Overlapping pair projectors on a graph of six sites and eight bonds

Each site has d states, and Pᵢⱼ projects two sites on the pair state (i,j) = Σₖ|kk⟩/√d. Enclose the lowest eigenvalue E₀ of
  (a) H = −P₁₂ − P₁₃ − P₂₄ − P₂₅ − P₃₄ − P₃₅ − P₄₆ − P₅₆, with d = 5
  (b) H = −P₁₂ − P₁₃ − P₂₄ − P₂₅ − P₃₄ − P₃₅ − P₄₆ − P₅₆, with d = 3
  (c) H = −3P₁₂ − 4P₁₃ − 4P₂₄ − 4P₂₅ − 4P₃₄ − 3P₃₅ − 3P₄₆ − 4P₅₆, with d = 3

Bounds, including intermediate ones, are rounded outwards (lower ones down, upper ones up). Percentages come from the rounded numbers as printed.

(a) Giving each term its own lowest eigenvalue, E₀ ≥ −8. Two projectors that share a site obey PP′P = P/d², so their ranges overlap by 1/d. Divide each bond's coupling into weights w for its two ends. Around one site, Σ wP is then at most the top eigenvalue of the Gram matrix with diagonal w and other entries √(ww′)/d. That matrix is diagonal plus rank one, so a number λ, no less than any w, is at least that eigenvalue if Σ w/(dλ − (d − 1)w) ≤ 1. Split −H into the left sides of
  (1/2)P₁₂ + (1/2)P₁₃ ≤ 0.6, as 0.5/1 + 0.5/1 = 1
  (1/2)P₁₂ + (1/2)P₂₄ + (1/2)P₂₅ ≤ 0.7, as 0.5/1.5 + 0.5/1.5 + 0.5/1.5 = 1
  (1/2)P₁₃ + (1/2)P₃₄ + (1/2)P₃₅ ≤ 0.7, as 0.5/1.5 + 0.5/1.5 + 0.5/1.5 = 1
  (1/2)P₂₄ + (1/2)P₃₄ + (1/2)P₄₆ ≤ 0.7, as 0.5/1.5 + 0.5/1.5 + 0.5/1.5 = 1
  (1/2)P₂₅ + (1/2)P₃₅ + (1/2)P₅₆ ≤ 0.7, as 0.5/1.5 + 0.5/1.5 + 0.5/1.5 = 1
  (1/2)P₄₆ + (1/2)P₅₆ ≤ 0.6, as 0.5/1 + 0.5/1 = 1
So E₀ ≥ −4.

For an upper bound, take a + b + c with a = (1,2)(3,4)(5,6), b = (1,2)(3,5)(4,6), c = (1,3)(2,4)(5,6). Two such products, drawn together, form loops, and overlap by d^(loops − pairs). Pᵢⱼ multiplies that by 1 if i and j are an odd number of steps apart on a loop, by 1/d if an even number, and by 1/d² if on different loops. So
  ⟨a|H|a⟩ = −(3 + 5/25) = −16/5
  ⟨a|b⟩ = 1/5, ⟨a|H|b⟩ = −(1/5)(5 + 3/25) = −128/125
  ⟨a|c⟩ = 1/5, ⟨a|H|c⟩ = −(1/5)(5 + 3/25) = −128/125
  ⟨b|H|b⟩ = −(3 + 5/25) = −16/5
  ⟨b|c⟩ = 1/25, ⟨b|H|c⟩ = −(1/25)(8) = −8/25
  ⟨c|H|c⟩ = −(3 + 5/25) = −16/5
and ⟨H⟩ = [−16/5 + 2·(−128/125) + 2·(−128/125) − 16/5 + 2·(−8/25) − 16/5]/[1 + 2·(1/5) + 2·(1/5) + 1 + 2·(1/25) + 1] = −1792/485 ≤ −3.6948.

Hence −4 ≤ E₀ ≤ −3.6948, a gap of 9.0% of the trial energy's depth below the spectrum's mean (at −8/25).

(b) Term by term, E₀ ≥ −8. Split −H into the left sides of
  (1/2)P₁₂ + (1/2)P₁₃ ≤ 2/3, as 0.5/1 + 0.5/1 = 1
  (1/2)P₁₂ + (1/2)P₂₄ + (1/2)P₂₅ ≤ 5/6, as 0.5/1.5 + 0.5/1.5 + 0.5/1.5 = 1
  (1/2)P₁₃ + (1/2)P₃₄ + (1/2)P₃₅ ≤ 5/6, as 0.5/1.5 + 0.5/1.5 + 0.5/1.5 = 1
  (1/2)P₂₄ + (1/2)P₃₄ + (1/2)P₄₆ ≤ 5/6, as 0.5/1.5 + 0.5/1.5 + 0.5/1.5 = 1
  (1/2)P₂₅ + (1/2)P₃₅ + (1/2)P₅₆ ≤ 5/6, as 0.5/1.5 + 0.5/1.5 + 0.5/1.5 = 1
  (1/2)P₄₆ + (1/2)P₅₆ ≤ 2/3, as 0.5/1 + 0.5/1 = 1
So E₀ ≥ −14/3 ≥ −4.6667.

For an upper bound, take a + b + c with a = (1,2)(3,4)(5,6), b = (1,2)(3,5)(4,6), c = (1,3)(2,4)(5,6). So
  ⟨a|H|a⟩ = −(3 + 5/9) = −32/9
  ⟨a|b⟩ = 1/3, ⟨a|H|b⟩ = −(1/3)(5 + 3/9) = −16/9
  ⟨a|c⟩ = 1/3, ⟨a|H|c⟩ = −(1/3)(5 + 3/9) = −16/9
  ⟨b|H|b⟩ = −(3 + 5/9) = −32/9
  ⟨b|c⟩ = 1/9, ⟨b|H|c⟩ = −(1/9)(8) = −8/9
  ⟨c|H|c⟩ = −(3 + 5/9) = −32/9
and ⟨H⟩ = [−32/9 + 2·(−16/9) + 2·(−16/9) − 32/9 + 2·(−8/9) − 32/9]/[1 + 2·(1/3) + 2·(1/3) + 1 + 2·(1/9) + 1] = −176/41 ≤ −4.2926.

Hence −4.6667 ≤ E₀ ≤ −4.2926, a gap of 11% of the trial energy's depth below the spectrum's mean (at −8/9). Numerically (uncertified) E₀ ≈ −4.5672, so the upper bound has 73% of the slack.

(c) Term by term, E₀ ≥ −29. Split −H into the left sides of
  P₁₂ + P₁₃ ≤ 4/3, as 1/2 + 1/2 = 1
  2P₁₂ + 2P₂₄ + (3/2)P₂₅ ≤ 3.09, as 2/5.27 + 2/5.27 + 1.5/6.27 ≤ 0.9983
  3P₁₃ + (5/2)P₃₄ + (3/2)P₃₅ ≤ 4.06, as 3/6.18 + 2.5/7.18 + 1.5/9.18 ≤ 0.9971
  2P₂₄ + (3/2)P₃₄ + 2P₄₆ ≤ 3.09, as 2/5.27 + 1.5/6.27 + 2/5.27 ≤ 0.9983
  (5/2)P₂₅ + (3/2)P₃₅ + 3P₅₆ ≤ 4.06, as 2.5/7.18 + 1.5/9.18 + 3/6.18 ≤ 0.9971
  P₄₆ + P₅₆ ≤ 4/3, as 1/2 + 1/2 = 1
So E₀ ≥ −509/30 ≥ −16.9667.

For an upper bound, take a + b + c with a = (1,3)(2,4)(5,6), b = (1,2)(3,4)(5,6), c = (1,3)(2,5)(4,6). So
  ⟨a|H|a⟩ = −(12 + 17/9) = −125/9
  ⟨a|b⟩ = 1/3, ⟨a|H|b⟩ = −(1/3)(19 + 10/9) = −181/27
  ⟨a|c⟩ = 1/3, ⟨a|H|c⟩ = −(1/3)(19 + 10/9) = −181/27
  ⟨b|H|b⟩ = −(11 + 18/9) = −13
  ⟨b|c⟩ = 1/9, ⟨b|H|c⟩ = −(1/9)(29) = −29/9
  ⟨c|H|c⟩ = −(11 + 18/9) = −13
and ⟨H⟩ = [−125/9 + 2·(−181/27) + 2·(−181/27) − 13 + 2·(−29/9) − 13]/[1 + 2·(1/3) + 2·(1/3) + 1 + 2·(1/9) + 1] = −1975/123 ≤ −16.0569.

Hence −16.9667 ≤ E₀ ≤ −16.0569, a gap of 7.1% of the trial energy's depth below the spectrum's mean (at −29/9). Numerically E₀ ≈ −16.6595, so the upper bound has 66% of the slack.